One electron in He₂H₂⁵⁺, with neighbouring nuclei 0.5 bohr apart

Nuclei of charges 2, 1, 2 and 1 are fixed in order round a rhombus of side 0.5 bohr, starting at a 120° corner. In atomic units and in the continuum, an electron has h = −∇²/2 − Σ Zₖ/rₖ. Bound its lowest level E.

Final and intermediate bounds are rounded outwards (lower ones down, upper ones up), with their coefficients and those of P rounded in the safe direction and distances between nuclei down. Gaps come from the printed bounds.

1. The united atom. With kinetic shares 1/3, 1/6, 1/3, 1/6, h is an average of atoms of charge 6, so E ≥ −6²/2 = −18.

2. One function on each nucleus. With K = (κ² − ∇²)/2, each 1/rₖ is K/κ on e^(−κrₖ) and at most K/(2κ) on its K-orthogonal complement (Coulomb Sturmians). In K's inner product their normalized overlap is S = (1 + κd)e^(−κd) at distance d. So h's nth level is at least −κ²/2 if Σ Zₖ + λₙ ≤ 2κ, where λₙ is the nth largest eigenvalue of SₖₗZₗ.
At κ = 4.57, S is at most 0.3344 (d = 0.5) and 0.0948 (d = 0.5√3), and λ₁ is at most the largest row sum with the weights 1, 0.66, 1, 0.66:
nuclei 1 and 3: 2 + 3.32·0.3344 ≤ 3.111
nuclei 2 and 4: 1 + (4·0.3344 + 0.66·0.0948)/0.66 ≤ 3.122
As 6 + 3.122 ≤ 2·4.57, E ≥ −4.57²/2 ≥ −10.443.

3. Sharing between pairs of nuclei. Take a charge 2 from each end of 1–3 and a charge 1 from each end of 2–4, and share the kinetic energy in proportion to charge. That makes h an average of diatomics h′ with charges 3 and 3. Rounding a length down only lowers the lowest level of h′ (Lieb and Simon). Let R be a diatomic's length, and r₁ and r₂ the distances to its ends. Put ξ = (r₁ + r₂)/R, η = (r₂ − r₁)/R, x = η² and ψ = (ξ + c)^σ·e^(−pξ)P(x), with σ = 6R/(2p) − 1. Then h′ψ/ψ + 2p²/R² = (GP/P − f)/(2r₁r₂), where y = 1/(ξ + c),
f = σ[2pc + σ + 1 − 2(p(c² − 1) + cσ)y + (σ − 1)(c² − 1)y²] and GP = (1 − x)(p²P − 2P′ − 4xP″) + 4xP′.
By Barta's inequality, P > 0 and GP ≥ P·max f prove that h′ is at least −2p²/R². P comes from the power series, and a polynomial is nonnegative on [0, 1] if its coefficients' running sums are.
R = 0.5, p = 1.19: σ = 3/2.38 − 1 ≈ 0.26050, and c = 0.9 gives f ≤ 0.887 − 0.004y + 0.037y² ≤ 0.896 for 0 < y ≤ 1/1.9. P = 1 + 0.26x + 0.02x² has GP − 0.896P = 0.0001 + 0.039126x + 0.042216x² − 0.028322x³, with running sums 0.0001, 0.039226, 0.081442, 0.05312. So h′ ≥ −2·1.19²/0.5² ≥ −11.329.
R = 0.866, p = 1.82: σ = 5.196/3.64 − 1 ≈ 0.42747, and c = 0.9 gives f ≤ 2.011 − 0.033y + 0.047y² ≤ 2.011 for 0 < y ≤ 1/1.9. P = 1 + 0.6507x + 0.1198x² has GP − 2.011P = 0.00102098x + 0.39652904x² − 0.39682552x³, with running sums 0, 0.00102098, 0.39755002, 0.0007245. So h′ ≥ −2·1.82²/0.866² ≥ −8.834.
Hence E ≥ −(2/3)·11.329 − (1/3)·8.834 = −7873/750 ≥ −10.498.

4. A trial state. Put (3 + 3s + s²)e^(−s) at the centre of charge, with s = 5.7r. Its kinetic energy is (3/22)·5.7², and its potential is 5.7·v(s), with v = 1/s − (1/s + 148/99 + 98s/99 + 4s²/11 + 2s³/27 + 2s⁴/297)e^(−2s).
Charge 4 at distance 0.25: s = 1.425 and v ≥ 0.43637.
Charge 2 at distance 0.5√(3/4): s ≤ 2.4682 and v ≥ 0.34826.
So E ≤ (3/22)·5.7² − 5.7·(4·0.43637 + 2·0.34826) ≤ −9.488.

Result: −10.443 ≤ E ≤ −9.488. Relative to the trial state's total binding, 9.488, the gaps are 89.7% (united atom), 10.1% (Sturmians) and 10.6% (pairs of nuclei). A Gaussian basis gives −9.690 (uncertified), 0.753 above the lower bound and 0.202 below the upper. The nuclei repel by 12/0.5 + 1/(0.5√3) ≥ 25.154, so the total is at least 14.711, above the −2 of separated nuclei.

Second case. Nuclei of charges 2, 1, 2 and 1 are fixed in order round a rhombus of side 1.2 bohr, starting at a 120° corner.

1. The united atom. As in the last case.

2. One function on each nucleus.
At κ = 4.07, S is at most 0.0446 (d = 1.2) and 0.0021 (d = 1.2√3), and λ₁ is at most the largest row sum with the weights 1, 0.16, 1, 0.16:
nuclei 1 and 3: 2 + 2.32·0.0446 ≤ 2.104
nuclei 2 and 4: 1 + (4·0.0446 + 0.16·0.0021)/0.16 ≤ 2.118
As 6 + 2.118 ≤ 2·4.07, E ≥ −4.07²/2 ≥ −8.283.

3. Sharing between pairs of nuclei. Take a charge 2 from each end of 1–3 and a charge 1 from each end of 2–4, and share the kinetic energy in proportion to charge. That makes h an average of diatomics h′ with charges 3 and 3. Rounding a length down only lowers the lowest level of h′ (Lieb and Simon).
R = 1.2, p = 2.33: σ = 7.2/4.66 − 1 ≈ 0.54506, and c = 0.89 gives f ≤ 3.103 + 0.052y² ≤ 3.118 for 0 < y ≤ 1/1.89. P = 1 + 1.155x + 0.347x² + 0.049x³ has GP − 3.118P = 0.0009 + 0.0061895x + 0.0015028x² + 0.2874058x³ − 0.2660161x⁴, with running sums 0.0009, 0.0070895, 0.0085923, 0.2959981, 0.029982. So h′ ≥ −2·2.33²/1.2² ≥ −7.541.
R = 2.07, p = 3.61: σ = 12.42/7.22 − 1 ≈ 0.72022, and c = 0.9 gives f ≤ 5.919 + 0.055y + 0.039y² ≤ 5.959 for 0 < y ≤ 1/1.9. P = 1 + 3.53x + 2.76x² + 0.95x³ + 0.19x⁴ has GP − 5.959P = 0.0131 − 0.004057x + 0.218443x² + 0.010849x³ + 2.643394x⁴ − 2.476099x⁵, with running sums 0.0131, 0.009043, 0.227486, 0.238335, 2.881729, 0.40563. So h′ ≥ −2·3.61²/2.07² ≥ −6.083.
Hence E ≥ −(2/3)·7.541 − (1/3)·6.083 = −7.055.

4. A ball around each nucleus. For any vector field F, −∇² ≥ div F − F². Take F outward, of size Z(1 − x²) with x = r/a, in disjoint balls of radius a, and zero outside. In a ball that leaves the potential −W, with W ≤ Z²(1 − x²)²/2 + 2Zx/a + Σ Zₖ/(dₖ − ax), summed over the other nuclei at distances dₖ. That sum is convex, so it lies below its chord. The resulting quartic is convex for x ≥ 0.6, and below that x² − x⁴/2 ≥ 0.82x². Outside the balls the attraction is harmonic, so it peaks on a surface, where it's below W. Hence E ≥ −max W.
Nuclei 1 and 3, a = 0.6: the chord runs from 4/1.2 ≤ 3.334 to 4/0.6 ≤ 6.667, so
W ≤ 5.334 + 10.000x − 4x² + 2x⁴ ≤ max(5.334 + 0.6·10.000 − 0.36·3.28, 13.334) = 13.334.
Nuclei 2 and 4, a = 0.6: the chord runs from 4/1.2 + 1/2.078 ≤ 3.815 to 4/0.6 + 1/1.478 ≤ 7.344, so
W ≤ 4.315 + 6.863x − x² + x⁴/2 ≤ max(4.315 + 0.6·6.863 − 0.36·0.82, 10.678) = 10.678.
So E ≥ −13.334.

5. A trial state. Put (3 + 3s + s²)e^(−s) at the centre of charge, with s = 3.4r. Its kinetic energy is (3/22)·3.4², and its potential is 3.4·v(s), with v = 1/s − (1/s + 148/99 + 98s/99 + 4s²/11 + 2s³/27 + 2s⁴/297)e^(−2s).
Charge 4 at distance 0.6: s = 2.04 and v ≥ 0.38429.
Charge 2 at distance 1.2√(3/4): s ≤ 3.5334 and v ≥ 0.27095.
So E ≤ (3/22)·3.4² − 3.4·(4·0.38429 + 2·0.27095) ≤ −5.492.

Result: −7.055 ≤ E ≤ −5.492. Relative to the trial state's total binding, 5.492, the gaps are 228% (united atom), 50.8% (Sturmians), 28.5% (pairs of nuclei) and 143% (balls). A Gaussian basis gives −5.847 (uncertified). The nuclei repel by 12/1.2 + 1/(1.2√3) ≥ 10.481, so the total is at least 3.426, above the −2 of separated nuclei.

Third case. Nuclei of charges 2, 1, 2 and 1 are fixed in order round a rhombus of side 1.65 bohr, starting at a 120° corner.

1. The united atom. As in the last case.

2. One function on each nucleus.
At κ = 4.02, S is at most 0.0101 (d = 1.65) and 0.0002 (d = 1.65√3), and λ₁ is at most the largest row sum with the weights 1, 0.039, 1, 0.039:
nuclei 1 and 3: 2 + 2.078·0.0101 ≤ 2.021
nuclei 2 and 4: 1 + (4·0.0101 + 0.039·0.0002)/0.039 ≤ 2.037
As 6 + 2.037 ≤ 2·4.02, E ≥ −4.02²/2 ≥ −8.081.

3. A ball around each nucleus.
Nuclei 1 and 3, a = 0.825: the chord runs from 4/1.65 ≤ 2.425 to 4/0.825 ≤ 4.849, so
W ≤ 4.425 + 7.273x − 4x² + 2x⁴ ≤ max(4.425 + 0.6·7.273 − 0.36·3.28, 9.698) = 9.698.
Nuclei 2 and 4, a = 0.825: the chord runs from 4/1.65 + 1/2.857 ≤ 2.775 to 4/0.825 + 1/2.032 ≤ 5.341, so
W ≤ 3.275 + 4.991x − x² + x⁴/2 ≤ max(3.275 + 0.6·4.991 − 0.36·0.82, 7.766) = 7.766.
So E ≥ −9.698.

4. A trial state. Put e^(−s) at nucleus 1, with s = 2r. Its kinetic energy is (1/2)·2², and its potential is 2·v(s), with v = 1/s − (1/s + 1)e^(−2s).
Charge 2 at the centre: v = 1.
Charge 4 at distance 1.65: s = 3.3 and v ≥ 0.30125.
So E ≤ (1/2)·2² − 2·(2 + 4·0.30125) = −4.41.

Result: −8.081 ≤ E ≤ −4.41. Relative to the trial state's total binding, 4.41, the gaps are 308% (united atom), 83.2% (Sturmians) and 120% (balls). A Gaussian basis gives −4.780 (uncertified). The nuclei repel by 12/1.65 + 1/(1.65√3) ≥ 7.622, so the total is at least −0.459, above the −2 of separated nuclei.